A sum of squares for eight Majorana fermions with eight couplings

The γᵢ are Hermitian, with γᵢγⱼ + γⱼγᵢ = 2δᵢⱼ, and act on 16 states, of both fermion parities. A string is a Hermitian product such as iγ₁γ₂, and squares to 1. Enclose the lowest eigenvalue E₀ of
  (a) H = −3iγ₁γ₈ − 3iγ₂γ₇ − 4γ₁γ₂γ₄γ₅ − 3γ₁γ₃γ₅γ₈ − 4γ₁γ₆γ₇γ₈ − γ₂γ₃γ₄γ₅ + 2γ₂γ₆γ₇γ₈ − 4γ₅γ₆γ₇γ₈
  (b) H = iγ₁γ₈ + iγ₂γ₇ + 2γ₁γ₂γ₄γ₅ + γ₁γ₃γ₅γ₈ + γ₁γ₆γ₇γ₈ − γ₂γ₃γ₄γ₅ + γ₂γ₆γ₇γ₈ + γ₅γ₆γ₇γ₈

Bounds are rounded outwards (lower ones down, upper ones up). Unless stated otherwise, percentages come from the rounded numbers as printed.

(a) Giving each term its own lowest eigenvalue, E₀ ≥ −24. The aim is to write the energy as a constant plus squares A†A, whose means cannot be negative. Take
  A₁ = 4 − 10γ₅γ₆γ₇γ₈ − 4γ₁γ₅ + 2γ₂γ₅ + 3iγ₁γ₅γ₆γ₇ − 3iγ₂γ₅γ₆γ₈ − 4γ₁γ₂γ₄γ₆γ₇γ₈ − γ₂γ₃γ₄γ₆γ₇γ₈
    A₁†A₁ = 171 − 80γ₅γ₆γ₇γ₈ − 80γ₁γ₆γ₇γ₈ + 40γ₂γ₆γ₇γ₈ − 60iγ₁γ₈ − 60iγ₂γ₇ − 80γ₁γ₂γ₄γ₅ − 20γ₂γ₃γ₄γ₅ − 24iγ₆γ₇ + 8γ₁γ₂γ₃γ₄γ₅γ₆γ₇γ₈ − 12iγ₆γ₈ − 18γ₁γ₂γ₇γ₈ + 6iγ₁γ₂γ₃γ₄γ₅γ₈
  A₂ = 8iγ₁γ₈ − 5iγ₂γ₇ − 2γ₂γ₃γ₄γ₅ + 6γ₃γ₅γ₆γ₇
    A₂² = 129 + 80γ₁γ₂γ₇γ₈ − 32iγ₁γ₂γ₃γ₄γ₅γ₈ + 96iγ₁γ₃γ₅γ₆γ₇γ₈ − 24γ₂γ₄γ₆γ₇
  A₃ = 6 − 4γ₁γ₃γ₅γ₈ + 2iγ₆γ₇ + iγ₆γ₈ + iγ₁γ₂γ₆γ₈
    A₃†A₃ = 58 − 48γ₁γ₃γ₅γ₈ + 24iγ₆γ₇ + 12iγ₆γ₈ − 16iγ₁γ₃γ₅γ₆γ₇γ₈ + 4γ₁γ₂γ₇γ₈
Let W = 6A₁†A₁ + A₂² + 6A₃†A₃, and compare it with the energy term by term:
operator | coefficient in W | in 120H
iγ₁γ₈ | 6·(−60) = −360 | −360
iγ₂γ₇ | 6·(−60) = −360 | −360
γ₁γ₂γ₄γ₅ | 6·(−80) = −480 | −480
γ₁γ₃γ₅γ₈ | 6·(−48) = −288 | −360
γ₁γ₆γ₇γ₈ | 6·(−80) = −480 | −480
γ₂γ₃γ₄γ₅ | 6·(−20) = −120 | −120
γ₂γ₆γ₇γ₈ | 6·40 = 240 | 240
γ₅γ₆γ₇γ₈ | 6·(−80) = −480 | −480
iγ₆γ₇ | 6·(−24) + 6·24 = 0 | 0
γ₁γ₂γ₃γ₄γ₅γ₆γ₇γ₈ | 6·8 = 48 | 0
iγ₆γ₈ | 6·(−12) + 6·12 = 0 | 0
γ₁γ₂γ₇γ₈ | 6·(−18) + 80 + 6·4 = −4 | 0
iγ₁γ₂γ₃γ₄γ₅γ₈ | 6·6 − 32 = 4 | 0
iγ₁γ₃γ₅γ₆γ₇γ₈ | 96 + 6·(−16) = 0 | 0
γ₂γ₄γ₆γ₇ | −24 | 0
1 | 6·171 + 129 + 6·58 = 1503 | 0
So 120H = W − 1503 − 72γ₁γ₃γ₅γ₈ − 48γ₁γ₂γ₃γ₄γ₅γ₆γ₇γ₈ + 4γ₁γ₂γ₇γ₈ − 4iγ₁γ₂γ₃γ₄γ₅γ₈ + 24γ₂γ₄γ₆γ₇. As ⟨W⟩ ≥ 0 and no string's mean exceeds 1 in size, E₀ ≥ (−1503 − 72 − 48 − 4 − 4 − 24)/120 = −331/24 ≥ −13.7917.

For an upper bound, start from the state with iγ₂γ₄ = iγ₃γ₅ = iγ₆γ₇ = −1, iγ₁γ₈ = 1. With c = cos θ and s = sin θ, U = exp(iθG/2) has U†PU = cP + i·sPG if P anticommutes with G. Apply U in turn for
  G = iγ₁γ₅, c₁ = 15/17, s₁ = 8/17
  G = iγ₁γ₃, c₂ = 15/17, s₂ = 8/17
  G = γ₃γ₄γ₅γ₇, c₃ = 15/17, s₃ = 8/17
Only products of the fixed strings have nonzero means in the starting state, so ⟨iγ₁γ₈⟩ = c₁c₂ = 225/289, ⟨iγ₂γ₇⟩ = c₁c₂s₃ = 1800/4913, ⟨γ₁γ₂γ₄γ₅⟩ = c₁s₂ = 120/289, ⟨γ₁γ₃γ₅γ₈⟩ = 1, ⟨γ₁γ₆γ₇γ₈⟩ = ⟨γ₂γ₃γ₄γ₅⟩ = c₁c₂c₃ = 3375/4913, ⟨γ₂γ₆γ₇γ₈⟩ = 0, ⟨γ₅γ₆γ₇γ₈⟩ = s₁ = 8/17. This gives ⟨H⟩ = −3·(225/289) − 3·(1800/4913) − 4·(120/289) − 3 − 4·(3375/4913) − 3375/4913 − 4·(8/17) ≤ −13.4127.

Hence −13.7917 ≤ E₀ ≤ −13.4127, a gap of 2.8% of the trial energy's depth below the spectrum's mean (at 0). Numerically (uncertified) E₀ ≈ −13.6673, so the upper bound has 67% of the slack. Of the unrounded lower bound's slack in the ground state, in shares rounded to add up, the squares in turn hold 35%, 26%, 10%, and the leftover terms 29%.

(b) Term by term, E₀ ≥ −9. Take
  A₁ = 2iγ₁γ₈ − iγ₂γ₇ + γ₂γ₃γ₄γ₅ − γ₃γ₅γ₆γ₇
    A₁² = 7 + 4γ₁γ₂γ₇γ₈ + 4iγ₁γ₂γ₃γ₄γ₅γ₈ − 4iγ₁γ₃γ₅γ₆γ₇γ₈ − 2γ₂γ₄γ₆γ₇
  A₂ = 1 + 4γ₅γ₆γ₇γ₈ − γ₁γ₅ − γ₂γ₅ + iγ₁γ₅γ₆γ₇ − iγ₂γ₅γ₆γ₈ − 2γ₁γ₂γ₄γ₆γ₇γ₈ + γ₂γ₃γ₄γ₆γ₇γ₈
    A₂†A₂ = 26 + 8γ₅γ₆γ₇γ₈ + 8γ₁γ₆γ₇γ₈ + 8γ₂γ₆γ₇γ₈ + 8iγ₁γ₈ + 8iγ₂γ₇ + 16γ₁γ₂γ₄γ₅ − 8γ₂γ₃γ₄γ₅ − 2iγ₆γ₇ − 2γ₁γ₂γ₃γ₄γ₅γ₆γ₇γ₈ + 2iγ₆γ₈ − 2γ₁γ₂γ₇γ₈ − 2iγ₁γ₂γ₃γ₄γ₅γ₈
  A₃ = 5 + 4γ₁γ₃γ₅γ₈ + iγ₆γ₇ − iγ₆γ₈ + iγ₁γ₂γ₆γ₈
    A₃†A₃ = 44 + 40γ₁γ₃γ₅γ₈ + 10iγ₆γ₇ − 10iγ₆γ₈ + 8iγ₁γ₃γ₅γ₆γ₇γ₈ + 2γ₁γ₂γ₇γ₈
Let W = 2A₁² + 5A₂†A₂ + A₃†A₃:
operator | in W | in 40H
iγ₁γ₈ | 5·8 = 40 | 40
iγ₂γ₇ | 5·8 = 40 | 40
γ₁γ₂γ₄γ₅ | 5·16 = 80 | 80
γ₁γ₃γ₅γ₈ | 40 | 40
γ₁γ₆γ₇γ₈ | 5·8 = 40 | 40
γ₂γ₃γ₄γ₅ | 5·(−8) = −40 | −40
γ₂γ₆γ₇γ₈ | 5·8 = 40 | 40
γ₅γ₆γ₇γ₈ | 5·8 = 40 | 40
γ₁γ₂γ₇γ₈ | 2·4 + 5·(−2) + 2 = 0 | 0
iγ₁γ₂γ₃γ₄γ₅γ₈ | 2·4 + 5·(−2) = −2 | 0
iγ₁γ₃γ₅γ₆γ₇γ₈ | 2·(−4) + 8 = 0 | 0
γ₂γ₄γ₆γ₇ | 2·(−2) = −4 | 0
iγ₆γ₇ | 5·(−2) + 10 = 0 | 0
γ₁γ₂γ₃γ₄γ₅γ₆γ₇γ₈ | 5·(−2) = −10 | 0
iγ₆γ₈ | 5·2 − 10 = 0 | 0
1 | 2·7 + 5·26 + 44 = 188 | 0
So 40H = W − 188 + 2iγ₁γ₂γ₃γ₄γ₅γ₈ + 4γ₂γ₄γ₆γ₇ + 10γ₁γ₂γ₃γ₄γ₅γ₆γ₇γ₈. Thus E₀ ≥ (−188 − 2 − 4 − 10)/40 = −51/10 = −5.1.

For an upper bound, start from the uniform mixture with iγ₃γ₅ = iγ₂γ₇ = iγ₁γ₈ = −1. Apply U in turn for
  G = γ₂γ₄γ₅γ₈, c₁ = 21/29, s₁ = −20/29
  G = γ₁γ₂γ₆γ₈, c₂ = 21/29, s₂ = 20/29
  G = γ₁γ₅γ₆γ₇, c₃ = 12/13, s₃ = 5/13
  G = iγ₁γ₂γ₃γ₅γ₆γ₇, c₄ = 24/25, s₄ = −7/25
Then ⟨iγ₁γ₈⟩ = −c₁c₃c₄ = −6048/9425, ⟨iγ₂γ₇⟩ = −c₁c₂c₃ = −5292/10933, ⟨γ₁γ₂γ₄γ₅⟩ = s₁c₄ = −96/145, ⟨γ₁γ₃γ₅γ₈⟩ = −c₄ = −24/25, ⟨γ₁γ₆γ₇γ₈⟩ = −c₁s₂c₃c₄ = −24192/54665, ⟨γ₂γ₃γ₄γ₅⟩ = 0, ⟨γ₂γ₆γ₇γ₈⟩ = s₄ = −7/25, ⟨γ₅γ₆γ₇γ₈⟩ = −c₁s₃c₄ = −504/1885. This gives ⟨H⟩ = −6048/9425 − 5292/10933 + 2·(−96/145) − 24/25 − 24192/54665 − 7/25 − 504/1885 ≤ −4.3997.

Hence −5.1 ≤ E₀ ≤ −4.3997, a gap of 16% of the trial energy's depth below the spectrum's mean (at 0). Numerically E₀ ≈ −5.0525, so the upper bound has 93% of the slack. The squares hold 21%, 19%, 40%, and the leftover terms 20%.